Lowest level of an octomino with free, attractive and repulsive walls

· · A ·
· B C ·
D E F G
H · · ·

In the union of these 8 unit squares, a particle has the energy ∫|∇ψ|² + ∮αψ², so that ∂ψ/∂n + αψ = 0 on the boundary. Here α = 5 along the top of D; α = −1 along the right of AC; and α = 0 (free, or Neumann) on every other wall. Bound the lowest eigenvalue λ, in the continuum, and decide its sign. Then bound the probabilities of some well-occupied squares.

Bounds, including those on probabilities, are rounded outwards (lower ones down, upper ones up). Gaps and the probabilities' ranges come from the printed numbers.

A constant ψ gives λ ≤ (5×1 − 1×2)/8 = 3/8. Along a straight run of squares, the energy per unit probability is at least the lowest level of an interval with the same length and end coefficients.

direction | runs | length | α at the ends | level ≥
along x | A | 1 | −1, 0 | −1.440
along x | BC | 2 | −1, 0 | −1.067
along x | DEFG | 4 | 0, 0 | 0
along x | H | 1 | 0, 0 | 0
along y | ACF | 3 | 0, 0 | 0
along y | BE | 2 | 0, 0 | 0
along y | DH | 2 | 0, 5 | 0.510
along y | G | 1 | 0, 0 | 0

No square's two runs are cheaper than A's, so slicing gives λ ≥ −1.44.

From above, try a piecewise bilinear ψ with these corner values:

 ·  · 10 18  ·
 ·  3  6 15  ·
 0  1  3  5  2
 0  1  2  2  3
 0  0  ·  ·  ·

Summed over A to H, ∫|∇ψ|² = (508 + 76 + 484 + 6 + 16 + 34 + 28 + 4)/6 = 578/3 and ∫ψ² = (5656 + 418 + 2122 + 12 + 118 + 340 + 334 + 4)/36 = 2251/9. The integral of ψ² is 1144/3 where α = −1 and 1/3 where α = 5. So λ ≤ −1683/2251 ≤ −0.7476.

Hersch's method gives each shared edge its own number p, and adds p∫ψ² over that edge to the energy on one side and −p∫ψ² on the other, which changes nothing in total. Each square then separates into intervals with these Robin coefficients at their ends (α at walls), and λ is at least the lowest square's level. The table gives each interval's two coefficients and its ground state, with rounded constants and coordinates measured within the square, and adds up the exact levels, each rounded down.

square | x ends: ground state | y ends: ground state | level ≥
A | (0, −1): cosh(1.20x) | (0.56, 0): cos(0.685(1−y)) | −1.440 + 0.469 = −0.971
B | (0, −1.05): cosh(1.24x) | (0.74, 0): cos(0.767(1−y)) | −1.541 + 0.588 = −0.953
C | (1.05, −1): sinh(0.992x + 1.8) | (1.34, −0.56): sin(0.153y + 0.11) | −0.985 + 0.023 = −0.962
D | (0, −1.85): cosh(1.93x) | (0.74, 5): sin(1.67(1−y) + 0.32) | −3.724 + 2.778 = −0.946
E | (1.85, −0.65): sinh(0.0423x + 0.023) | (0, −0.74): cosh(0.982y) | −0.002 − 0.964 = −0.966
F | (0.65, 0.74): cos(1.11x − 0.53) | (0, −1.34): cosh(1.48y) | 1.241 − 2.206 = −0.965
G | (−0.74, 0): cosh(0.982(1−x)) | (0, 0): 1 | −0.964
H | (0, 0): 1 | (0, −0.74): cosh(0.982y) | −0.964

Hence λ ≥ −0.971, set by A. Subdividing tightens this. Each row below uses the optimal p on its grid for the lower bound, and Rayleigh–Ritz with piecewise biquadratic functions for the upper one. The best trial state's kinetic energy is 0.928. Graded parts grow as 1:3:5:… from both ends.

parts per side | numbers p | functions | lower | upper | gap/kinetic energy | time
1 | 8 | 49 | −0.967 | −0.915 | 5.6% | 5 ms
2 equal | 48 | 161 | −0.947 | −0.924 | 2.5% | 10 ms
4 graded | 224 | 577 | −0.9346 | −0.9283 | 0.68% | 20 ms
8 graded | 960 | 2177 | −0.9308 | −0.9290 | 0.19% | 90 ms
16 graded | 3968 | 8449 | −0.92962 | −0.92919 | 0.046% | 0.3 s

The attraction pulls λ below zero, which the bilinear trial state is the first to prove.

Add a potential ±v where the ground state has probability P. As a trial state it gives λ(±v) ≤ λ ± vP, so with λ ≤ −0.92919, Hersch's lower bounds on λ(+v) and λ(−v) confine P.

place | v | λ(+v) ≥ | λ(−v) ≥ | proved range of P | best trial state
A | 0.1 | −0.86491 | −0.99685 | 64.2% to 67.7% | 66.0%
C | 0.1 | −0.90663 | −0.95382 | 22.5% to 24.7% | 23.6%
B | 0.2 | −0.92230 | −0.93827 | 3.4% to 4.6% | 4.0%
F | 0.2 | −0.92373 | −0.93670 | 2.7% to 3.8% | 3.2%